The saturation field of the spin-½ Heisenberg comb

Each cell n ∈ ℤ has spins aₙ and bₙ of length ½ (ħ = 1), and

H = H₀ − h Sᶻ_total, with H₀ = Σₙ [aₙ·aₙ₊₁ − 2 aₙ·bₙ].

Bracket h_sat, the least h at which the polarized state is a ground state.

Bounds are rounded outwards (lower ones down, upper ones up), but values after ≈ are rounded to the nearest.

The polarized state has ⟨H₀⟩ = 1/4 − 2 × 1/4 = −0.25 per cell. A magnon (one spin lowered by a step) of momentum k costs an eigenvalue of h + T, where the Hermitian matrix T has

T_aa = cos k, T_bb = 1, T_ab = −1.

With u = cos k, det(h + T) = h² + uh + h + u − 1. This is h(h + 2) at k = 0 and h² − 2 at k = π. Over all k, the largest root in h occurs at k = π. Below it a magnon lowers the energy, so h_sat ≥ h₁ = √2 ≈ 1.41421.

For each spin let ν = ½ − Sᶻ and β = S⁺. Then, summing the quadratic form over sites, H = const + β†(h + T)β + V, with

V = Σₙ [ν(aₙ)ν(aₙ₊₁) − 2 ν(aₙ)ν(bₙ)].

Magnons attract through ν(aₙ)ν(bₙ), so h₁ might not suffice.

From above, H is the sum of the translates of

K = a₁·a₂ − 2 a₁·b₁ − h[(1/2) (aᶻ₁ + aᶻ₂) + bᶻ₁],

whose polarized state lies below all its states with 1, 2 and 3 magnons beyond h ≈ 1.562, 0.567 and 0.000, so h_sat ≤ 1.562. Adding to K the best terms that cancel between translates gives 1.41422.

So 1.41421 ≤ h_sat ≤ 1.41422, which is within 0.00001 of h₁. The upper bound comes from K with the best terms added, by a separate certificate that is not printed.

With coupling g on aₙ·bₙ, the cluster b₁…b₃ confirms each h₁ as h_sat to 0.00001:

g | h₁ | reached at
−0.5 | (3 + √17)/4 ≈ 1.7808 | k = π
−1 | (1 + √5)/2 ≈ 1.6180 | k = π
−3 | (−1 + √13)/2 ≈ 1.3028 | k = π
−4 | −1 + √5 ≈ 1.2361 | k = π
−6 | −2 + √10 ≈ 1.1623 | k = π